Quantum Max Cut on a polyhedron of 8 triangles and 6 quadrilaterals, with weights

On 12 qubits, hᵢⱼ = (1 − SWAPᵢⱼ)/2 projects on a singlet. Bound the top eigenvalue λ of Σ w hᵢⱼ over the 24 edges:
w = 2 on the path 1–2–…–10, 1–8, 1–11, 2–7, 3–11, 4–12, 5–10, 6–9, 10–12, 11–12
w = 1 on 2–4, 2–6, 4–6, 8–10, 8–11, 10–11

Bounds are rounded outwards (lower ones down, upper ones up). Percentages come from the printed bounds, and the share of λ that the matching achieves is rounded down.

Any state's score bounds λ from below. A maximum cut, {1,3,5,7,9,12} | {2,4,6,8,10,11}, misses 2–4, 2–6, 4–6, 8–10, 8–11, 10–11, and scores 36/2 as a product state. Singlets on the matching 1–8, 2–7, 3–11, 4–12, 5–10, 6–9 leave 1/4 on the other edges, and score 12 + 30/4 = 19.5.

From above, a star of d edges has Σh ≤ (d+1)/2, so the positive parts of 2⟨h⟩ − 1 form a fractional matching. Its dual, yᵢ + yⱼ ≥ w with y = 3/2 on {1,3,5,7,9,12} and 1/2 on {2,4,6,8,10,11}, gives λ ≤ (42 + 12)/2 = 27.

Squares of Hermitian operators are nonnegative, and expand by h² = h and {hᵢⱼ, hᵢₖ} = (hᵢⱼ + hᵢₖ − hⱼₖ)/2. Images are under the 12 symmetries generated by (3 7)(4 6)(8 11)(9 12) and (1 3)(2 11)(4 8)(5 9)(6 10)(7 12).
  (10 − 6h₁,₂ − 5(h₁,₈ + h₁,₁₁))² = 100 − 54h₁,₂ − 47.5(h₁,₈ + h₁,₁₁) − 15(h₂,₈ + h₂,₁₁) − 12.5h₈,₁₁, weight 3, 6 images
  (8 − 4h₁,₂ − 3(h₂,₃ + h₂,₇) − 2(h₂,₄ + h₂,₆))² = 64 − 28h₁,₂ − 22.5(h₂,₃ + h₂,₇) − 16(h₂,₄ + h₂,₆) − 6(h₁,₃ + h₁,₇) − 4(h₁,₄ + h₁,₆) − 3(h₃,₄ + h₃,₆ + h₄,₇ + h₆,₇) − 4.5h₃,₇ − 2h₄,₆, weight 1, 6 images
  (3 − 2(h₁,₈ + h₁,₁₁ + h₈,₁₁))² = 9 − 6(h₁,₈ + h₁,₁₁ + h₈,₁₁), weight 4, 6 images
The weighted sum is ≥ 0, with constant 6×3×100 + 6×64 + 6×4×9 = 2400. Dropping non-edges, each coefficient of −h should reach 96w:
  1–2, 3–11, 4–12, 5–10, 6–9, 7–8: 3×54 + 28 = 190, short by 2 each
  12 edges like 1–8: 3×47.5 + 22.5 + 3 + 4×6 = 192
  2–4, 2–6, 4–6, 8–10, 8–11, 10–11: 3×12.5 + 2×16 + 2 + 4×6 = 95.5, short by 0.5 each
Since h ≤ 1, λ ≤ (2400 + 15)/96 < 25.1563.

Diagonalization certifies 23.68978 ≤ λ ≤ 23.68979. Measured from the lower end, the stars are 14% off and these squares 6.2%. At level k of a hierarchy, a semidefinite program finds the best sum of squares of degree-k polynomials in Paulis or swaps:
  Pauli level 1 (10 moments): λ ≤ 33.0001, 39% off
  swap level 1 (160 moments): λ ≤ 24.0863, 1.7% off
  Pauli level 2 (160 moments, 0.2 s): λ ≤ 23.7877, 0.41% off
  swap level 1 plus products of two edges (1014 moments, 4 s): λ ≤ 23.68979, <0.001% off

Uncertified ⟨h⟩ at swap level 1 (in brackets, the top eigenstate), for one edge of each symmetry class: 0.71 (0.75) on 1–2, 0.61 (0.57) on 1–8, 0.17 (0.15) on 2–4.

Total spin 6 scores 0. For each lower total spin S, the top eigenvalue, and its bound from swap level 1 with ⟨hS²⟩ = S(S+1)⟨h⟩ imposed:
  S = 5, irrep [11,1], dimension 12 − 1 = 11: 6; bound 6.432
  S = 4, irrep [10,2], dimension 66 − 12 = 54: 11.722; bound 12.365
  S = 3, irrep [9,3], dimension 220 − 66 = 154: 16.288; bound 17.184
  S = 2, irrep [8,4], dimension 495 − 220 = 275: 19.895; bound 20.661
  S = 1, irrep [7,5], dimension 792 − 495 = 297: 22.229; bound 22.957
  S = 0, irrep [6,6], dimension 924 − 792 = 132: 23.690; bound 24.087
Only S = 0 has a bound reaching λ.

By the printed squares alone, the matching achieves 19.5/25.1563 ≥ 77.5% of λ.